Which of these steps are valid? Checking proposed lower bounds for the ¹D° energy of Nb³⁵⁺

In Nb³⁵⁺, N = 6 electrons move around a fixed nucleus of charge Z = 41. In atomic units their nonrelativistic Hamiltonian is H = Σ h_i + Σ 1/r_ij, with h = −½∇² − Z/r and the second sum over the 15 pairs. We bound E, the lowest energy with total spin S = 0, orbital angular momentum L = 2 and odd parity, in the continuum and not just in a basis set. H conserves those and the z components of S and L, so we fix them all. States and levels of H always mean those of this sector. Working is shown rounded, but the final bounds have been verified in interval arithmetic from the exact integrals. Bounds on E are rounded outwards, and other bounds may be too. Some working uses unrounded values, so its last digits may not match, and a number printed as zero may only be small.

Shells and pairs
The levels of h are −Z²/2n², which is −840.5 for the K shell (1s) and −210.125 for the L shell (2s and 2p). Call everything orthogonal to them external, or X. There h ≥ −Z²/18 = −93.4. The lowest occupation of the shells is K²L⁴, with a one-electron energy of −(3/2)Z² = −2521.5. Its only ¹D° term comes from the configuration 1s² 2s 2p³. Call it Φ. Here are the hydrogenic pair states, with the mean number of pairs that Φ has in each.
pair | number | ⟨r₁₂⟩ | ⟨1/r₁₂⟩
1s² ¹S | 1 | 0.05335 | 25.62
1s2s ¹S | 1/2 | 0.1505 | 9.505
1s2s ³S | 3/2 | 0.1527 | 7.705
1s2p ¹P° | 3/2 | 0.1246 | 10.65
1s2p ³P° | 9/2 | 0.1313 | 9.255
2s² ¹S | 0 | 0.2065 | 6.166
2s2p ¹P° | 3/2 | 0.1641 | 7.848
2s2p ³P° | 3/2 | 0.2172 | 5.445
2p² ¹S | 0 | 0.1666 | 8.889
2p² ³P | 3/2 | 0.1761 | 6.727
2p² ¹D | 3/2 | 0.1723 | 7.591
The pairs 2s² ¹S and 2p² ¹S have the same symmetry. The element between them is 0.04604 for r₁₂.

The upper bound
Summed over the pairs, the repulsion is 25.62 + (1/2)·9.505 + (3/2)·7.705 + (3/2)·10.65 + (9/2)·9.255 + (3/2)·7.848 + (3/2)·5.445 + (3/2)·6.727 + (3/2)·7.591 = 141.0, so the hydrogenic state has the energy −2380.5. With Z − q in place of Z in its orbitals, it has −(3/2)(Z² − q²) + 3.439(Z − q). That is least at q = 1.15, and gives E ≤ −2382.4. Hydrogenic orbitals with the separate charges 40.6 for 1s, 39.3 for 2s and 38.4 for 2p, made orthogonal in order of n, give E ≤ −2383.8.

A valid lower bound to start from
Bazley's inequality says that 1/r₁₂ ≥ Π(Π r₁₂ Π)⁻¹Π for any projector Π on pair states. For each pair we may choose Π according to where the other electrons are, since that commutes with everything that acts on the pair. Take Π to project on the KK, KL or LL pair states, whichever makes the number of K electrons 2. The resulting Hamiltonian conserves the occupation of the shells. With two K electrons, each pair within the K and L shells keeps a repulsion of 1/⟨r₁₂⟩. The exception is 2s² ¹S with 2p² ¹S, whose 2 × 2 matrix has to be inverted. That gives them 5.162 and 6.395, with −1.426 between them. All other pairs keep nothing.

Φ keeps a repulsion of 18.74 + (1/2)·6.644 + (3/2)·6.548 + (3/2)·8.026 + (9/2)·7.619 + (3/2)·6.095 + (3/2)·4.604 + (3/2)·5.680 + (3/2)·5.804 = 111.5, which gives an energy of −2410.0. Each other occupation that occurs in the sector has a floor under its energy.
occupation | one-electron energy ≥ | lowest term | repulsion kept | floor
K²L³X | −2404.8 | 1s² 2s² 2p with 1s² 2p³ ²P° | 75.4 | −2329.4
K²L²X² | −2288.0 | 1s² 2s² with 1s² 2p² ¹S | 49.9 | −2238.2
Of the remaining occupations that symmetry doesn't rule out, K²LX³ has the lowest floor, −2139.4.
So −2410.1 ≤ E ≤ −2383.8. Here, as exercises, are some proposals for other steps that a proof might take. We set them knowing the answers, and any of them may be wrong on purpose. An operator inequality has to hold in every state, so one test function can refute it, but only an argument can confirm it.

Proposal 1
Use Onsager's inequality, Σ 1/r_ij ≥ Σ (w∗σ)(r_i) − ½∫σ(w∗σ) − Nw(0)/2 for any charge σ, with w(r) = 1/max(r, 0.053).
Check: This w is at most 1/r. The argument also needs the w-energy of the electrons minus σ to be nonnegative, so the Fourier transform of w must be nonnegative. This w is the potential of a charged sphere, with the transform (4π/k²) sin(0.053k)/(0.053k). That is negative at k = 85, so the argument is false.

Proposal 2
Let the pair state ψ = 1s2p ¹P° keep more, at the price of an attraction in every other pair state: 1/r₁₂ ≥ 9.19|ψ⟩⟨ψ| − κ(1 − |ψ⟩⟨ψ|), with κ = 30.
Check: This gives up 10.65 − 9.19 = 1.46 in ψ. Test it on f = [1 + c(r₁₂ − ⟨r₁₂⟩)]ψ, which keeps the electrons further apart and has ⟨ψ|f⟩ = 1. With u = ⟨r₁₂⟩⟨1/r₁₂⟩ − 1 = 0.327, its repulsion is ⟨1/r₁₂⟩ − 2cu + c²u⟨r₁₂⟩, and its weight outside ψ is c² times the variance of r₁₂, which is 0.00345. At the worst c, 2.27, we find that ψ must give up at least 0.327²/(0.327·0.125 + 30·0.00345) = 0.744. The step passes that test, but a test is no proof. For a sufficient condition, the Schur complement shows that it is enough to give up 1/(1/Δ + κ/σ²), where Δ = ⟨1/r₁₂⟩ − 1/⟨r₁₂⟩ = 2.63 and σ² = 74.3 is the variance of 1/r₁₂. That comes to 1.28, so the step is valid.

Proposal 3
Keep part of the repulsion in all the other pair states too. With ψ = 1s2s ³S, V = 1/r₁₂ and Q = 1 − |ψ⟩⟨ψ|, use V ≥ 4.38|ψ⟩⟨ψ| + 0.6QVQ.
Check: Bazley's loss Δ = 7.705 − 1/0.1527 = 1.16 is a Schur complement: it is what the coupling QVψ costs when all of QVQ is there to resist it. With only 0.4 of QVQ left, the cost is Δ/0.4 = 2.89, and it is reached by f = [1 + c(r₁₂ − ⟨r₁₂⟩)]ψ with c = 1/(0.4⟨r₁₂⟩) = 16.4. So ψ can keep up to 4.812, and the step is valid.

Proposal 4
Sharpen Bazley's inequality for the KL and LL pairs of Φ, by letting a pair that leaves its shells attract with strength κ = 8.1. Those pairs now lose Δ = 22.6 of their repulsion, and the parts of ψ/r₁₂ that leave their shells have a total squared norm of σ² = 446. The Schur complement cuts the loss to 1/(1/Δ + κ/σ²) = 16.0. Since −2329.4 − κ is still high enough, E ≥ −2403.5.
Check: The inequality for each pair is right. But a state pays κ once for every pair whose removal leaves the same shells as removing one of those pairs from K²L⁴. The lowest floor after paying is that of K²L³X, which has five such pairs, and falls to −2329.4 − 5·8.1 = −2369.9. That is still above the claim, so the result is valid, though its reason was incomplete.

Proposal 5
Carry our bound over to the same term of As²⁷⁺ by scaling, which gives −2410.1·(33/41)² = −1561.4.
Check: With lengths in units of 1/Z, H/Z² is a fixed one-electron operator plus 1/Z times the repulsion. So E/Z² can only fall as Z rises, and a lower bound on it carries over to smaller charges only. A trial state for As²⁷⁺, with the charges 32.6 for 1s, 31.3 for 2s and 30.4 for 2p, made orthogonal in order of n, has the energy −1523.3. So the step is valid, and leaves a window of 38.0.

Proposal 6
Give both ψ = 2s2p ¹P° and the excited pair ψ′ = 2s3p ¹P° some repulsion, with 1/r₁₂ ≥ 5.94|ψ⟩⟨ψ| + 2.1|ψ′⟩⟨ψ′|.
Check: The mean distances are 0.1641 and 0.3333, whose inverses are 6.10 and 3.00, so each term would be valid alone. But the two states have the same symmetry, and r₁₂ has an element of size 0.0207 between them. The sum is valid exactly if the 2 × 2 matrix of r₁₂ is at most diag(1/5.94, 1/2.1). The diagonal margins are 0.00429 and 0.143, and their geometric mean, 0.0247, has to be at least that element. So the step is valid. The second coefficient could go up to 2.30.

Proposal 7
For the pair state ψ = 2p² ¹D, use 1/r₁₂ ≥ w|ψ⟩⟨ψ| with w = (5/6)⟨1/r₁₂⟩.
Check: Here w = (5/6)·7.591 = 6.33. The sharpest test is the function f = r₁₂ψ, for which the left side is ⟨f|1/r₁₂|f⟩ = ⟨r₁₂⟩ = 0.172 and the right side is w⟨r₁₂⟩² = 0.188. So the step is false. The most that ψ can keep this way is 1/0.1723 = 5.80.